Grand potential of free fermions on the NbO net at T = 1/4

The infinite NbO net has sites A, B and C in each cell (r₁,r₂,r₃). The bonds are A–B, A–B(−1,−1,0), A–C, A–C(−1,0,−1), B–C(0,1,0), B–C(0,0,−1) and their translates, where a bare letter means cell 0. Spinless fermions hop with the one-particle matrix h, whose elements are −1 on every bond, with site energies 2 measured from the chemical potential. With Boltzmann's constant 1, bound W = 1 − T ln 2 − Ω, where Ω is the grand potential per site.

Bounds are rounded outwards (lower ones down, upper ones up), and the gaps between them come from the printed numbers.

Over h's eigenvalues ε, Ω = ⟨ε⟩/2 − T⟨ln 2cosh(ε/2T)⟩. So W is the mean of g(x) = (1/4) ln cosh(2√x) over the spectrum of x = h². As a sum of T ln(1 + x/ν²) over Matsubara frequencies ν, g has derivatives of alternating sign. The largest absolute row sum of h is 6, so x ≤ 36.

Summing the squares in a row of hᵏ gives the diagonal of h²ᵏ.
h²: 2² + 4×1² = 8; h⁴: 8² + 4×4² + 12×1² = 140; h⁶: 32² + 4×19² + 12×6² + 8×2² + 20×1² = 2952; h⁸: 140² + 4×88² + 8×36² + 4×34² + 8×16² + 20×8² + 2×4² + 16×3² + 4×2² + 28×1² = 69116.

For k = 0, 1, …, the moments mₖ = ⟨xᵏ⟩ begin 1, 8, 140, 2952, 69116, 1745848, 46757288, 1310393456. The means of (36 − x)xᵏ begin 28, 148, 2088, 37156, 742328, 16093240.

A Gauss, Radau or Lobatto rule replaces the spectrum by a few weighted nodes with the same moments up to order K, fixing none, one or both ends of x's range as nodes. The others are the roots of a polynomial that is orthogonal under the weight which vanishes at those ends. The rule integrates a Hermite interpolant of g, whose remainder has one sign, so rules with a node at 0 give lower bounds and the others upper bounds.
K = 1: Lobatto gives (7/9) g(0) + (2/9) g(36), so W ≥ 0.628.
   Gauss gives g(8), so W ≤ 1.241.
K = 2: Radau gives (19/35) g(0) + (16/35) g(35/2), so W ≥ 0.876.
   Radau gives (196/215) g(37/7) + (19/215) g(36) ≈ 0.890 + 0.250, so W ≤ 1.140.
K = 3: Lobatto gives 0.4864 g(0) + 0.4792 g(522/37) + (251/7290) g(36) ≈ 0 + 0.817 + 0.097, so W ≥ 0.914.
   Gauss, from the roots of 19x² − 458x + 1004, gives 0.7108 g(2.439) + 0.2892 g(21.67) ≈ 0.4322 + 0.6230, so W ≤ 1.056.
K = 4: Radau, from the roots of 251x² − 8728x + 60121, gives 0.4231 g(0) + 0.4166 g(9.464) + 0.1603 g(25.31) ≈ 0 + 0.569 + 0.375, so W ≥ 0.944.
   Radau, from the roots of 2285x² − 45709x + 71209, gives 0.6402 g(1.703) + 0.3415 g(18.30) + 0.01834 g(36) ≈ 0.308 + 0.671 + 0.052, so W ≤ 1.031.
K = 5: Lobatto, from the roots of 71209x² − 2017676x + 10588283, gives 0.38444 g(0) + 0.36933 g(6.955) + 0.23480 g(21.38) + 0.011428 g(36) ≈ 0 + 0.423 + 0.502 + 0.032, so W ≥ 0.957.
   Gauss, from the roots of 8479x³ − 373316x² + 3922637x − 4146864, gives 0.5770 g(1.188) + 0.33879 g(14.558) + 0.08424 g(28.28) ≈ 0.2163 + 0.5876 + 0.2094, so W ≤ 1.014.

Gaps are relative to the last row's midpoint, W ≈ 0.984, and some odd K are skipped.
K | W ≥ | W ≤ | gap/W
6 | 0.968 | 1.006 | 3.9%
7 | 0.973 | 0.999 | 2.6%
8 | 0.976 | 0.995 | 1.9%
10 | 0.9804 | 0.9889 | 0.86%
12 | 0.9822 | 0.9866 | 0.45%
14 | 0.9832 | 0.9855 | 0.23%
These rules and 14 exact moments took 0.3 s. The high-temperature series begins 4 − 140/3 + 5248/5 − 9399776/315 ≈ −28834, with growing terms. Over a range of T, K = 8 gives:
T | W ≥ | W ≤
1 | 0.665985 | 0.666029
1/2 | 0.8592 | 0.8618
1/4 | 0.976 | 0.995
1/8 | 1.037 | 1.076
1/16 | 1.068 | 1.119

The derivatives of ½√x tanh(√x/2T) and of √x alternate too. At K = 14, the first gives the energy −0.1242 ≤ ⟨H − μN⟩ ≤ −0.1145 per site, hence for the entropy s = (⟨H − μN⟩ − Ω)/T, 0.129 ≤ s ≤ 0.178. The second gives −0.147 ≤ Ω ≤ −0.117 at T = 0.